Eight s and d bosons between the U(5), O(6) and SU(3) limits: the lowest L = 6 level

In the interacting boson model of a nucleus, eight bosons occupy one s and five d states. With n_d the number of d bosons, d̃_m = (−1)^m d_(−m) and T_k = [d† × d̃] coupled to rank k,
H = 15 n_d − Q·Q + n_d², Q = d†s + s†d̃ − 0.8 (√7/2) T₂,
in units of the quadrupole strength. Bound E, the lowest energy with angular momentum L = 6.

After allowing for any numerical error, bounds are rounded outwards (lower ones down, upper ones up), and gaps come from the printed numbers. In the pair matrices, diagonal elements are rounded down, and the others away from zero.

Q = 0.2 Q′ + 0.8 Q″ mixes generators of O(6) and SU(3), so Q·Q = 0.2 Q′·Q′ + 0.8 Q″·Q″ − 0.28 T₂·T₂. In the labels σ of O(6) and τ of O(5), Q′·Q′ = σ(σ + 4) − τ(τ + 3), while Q″·Q″ = C/2 − 3L(L + 1)/8 with the SU(3) Casimir C = λ² + μ² + λμ + 3λ + 3μ, and T₂·T₂ = [4n_d(n_d + 5) − 4τ(τ + 3) + L(L + 1)]/14. So at L = 6, H = f − 0.2 σ(σ + 4) − 0.4 C, with f = 15.4 n_d + 1.08 n_d² + 0.12 τ(τ + 3) + 13.44, and E is at least the sum of the parts' minima. This L allows τ = 3, 4, 5, 6, 7, … with n_d = τ, τ + 2, …, and f is least at n_d = 3, τ = 3. With σ ≤ 8 and C ≤ 16·19 (at λ = 16, μ = 0), E ≥ 71.52 − 19.2 − 121.6 ≥ −69.28. The first two parts both conserve τ, and together are tridiagonal in n_d, since σ(σ + 4) = 8·12 − P†P with P = d̃·d̃ − s². At τ = 3 the diagonal is (56.32, 106, 167.52) and the off-diagonal −0.2·(√440, √312), with no eigenvalue below 55.96. Next, τ = 4 has none below 78.65, τ = 5 none below 104.12 and τ = 6 none below 132.35, nor do the remaining τ. So E ≥ 55.96 − 121.6 ≥ −65.64.

H is also a sum over 28 pairs, once one-body terms are shared among 7 partners. On the pair states (s², d²) of spin 0, (sd, d²) of spin 2 and d² of spin 4, the pair Hamiltonian, rounded so that its lowest eigenvalues can only fall, is [−1.4286, −4.4722; −4.4722, 3.7257], [−0.7315, 2.9934; 2.9934, 6.4457] and 5.3257, with lowest eigenvalues ≥ −4.0131, −1.8161 and 5.3257. So E ≥ 28·(−4.0131) ≥ −112.37. Fixing ⟨L·L⟩ = 42 gives −42.28. That optimum is no state, since its unrounded moments give ⟨|d†s − s†d̃|²⟩ ≈ −22 and ⟨T₃·T₃⟩ ≈ −0.53.

Squares of one-body operators can't be negative, so they can be subtracted from H first, as can any multiple of L·L − 42, which vanishes in this sector. The best choice, rounded, is O₁†·O₁ + 0.8 (L·L − 42), with O₁ = −0.3 d†s + 0.5 s†d̃ + 0.1 (√7/2) T₂. The pair matrices become [−0.3572, −3.8014; −3.8014, 13.0428], [−0.6597, 2.956; 2.956, 11.0053] and −1.3322, with lowest eigenvalues ≥ −1.3605, −1.3661 and −1.3322. So E ≥ 28·(−1.3661) ≥ −38.26. Unrounded, the bound is −37.91. Reoptimized, it falls to −41.99 without the squares of rank 2, while any other one kind can be left out to these digits.

The lowest L = 6 states of the three symmetry limits, and diagonalization (52 states), give upper bounds. The relaxations' moments are uncertified.
source | bound on E | ⟨n_d⟩ | ⟨n_d²⟩ | ⟨Q·Q⟩
U(5) vibrator | ≤ −9.27 | 3.00 | 9.00 | 63.28
O(6) γ-soft rotor | ≤ −8.06 | 4.11 | 18.31 | 88.04
SU(3) rotor | ≤ −5.69 | 5.44 | 31.17 | 118.53
diagonalization | ≤ −32.52 | 3.77 | 15.10 | 104.13
with squares (30 ms) | ≥ −37.91 | 2.81 | 15.70 | 95.77
pairs and L·L (30 ms) | ≥ −42.28 | 2.28 | 18.21 | 94.64
So −37.91 ≤ E ≤ −32.52, with the lower bound from the unrounded squares, which aren't printed. Relative to the quadrupole energy 104.13, the gaps are 35% for the separate Casimirs, 32% for the tridiagonal bound, 9.4% for pairs with ⟨L·L⟩ fixed and 5.2% with squares. Those last two fix only the mean of L·L, and mixing 21/136 of the true L = 16 level into the L = 0 one meets that at the energy (21/136)·149.12 + (115/136)·(−70.40) ≈ −36.50, which no positivity condition could exclude.

Two lower bounds and the upper bound, for even L up to 8:
L | tridiagonal | with squares | E ≤
0 | −130.30 | −71.61 | −70.40
2 | −114.14 | −66.80 | −64.24
4 | −92.58 | −55.58 | −51.46
6 | −65.64 | −37.91 | −32.52
8 | −33.35 | −13.80 | −7.64
E(2) − E(0) lies between 3.60 and 7.37, and the ratio [E(4) − E(0)]/[E(2) − E(0)] between 2.17 and 5.27, which excludes a harmonic vibrator's 2.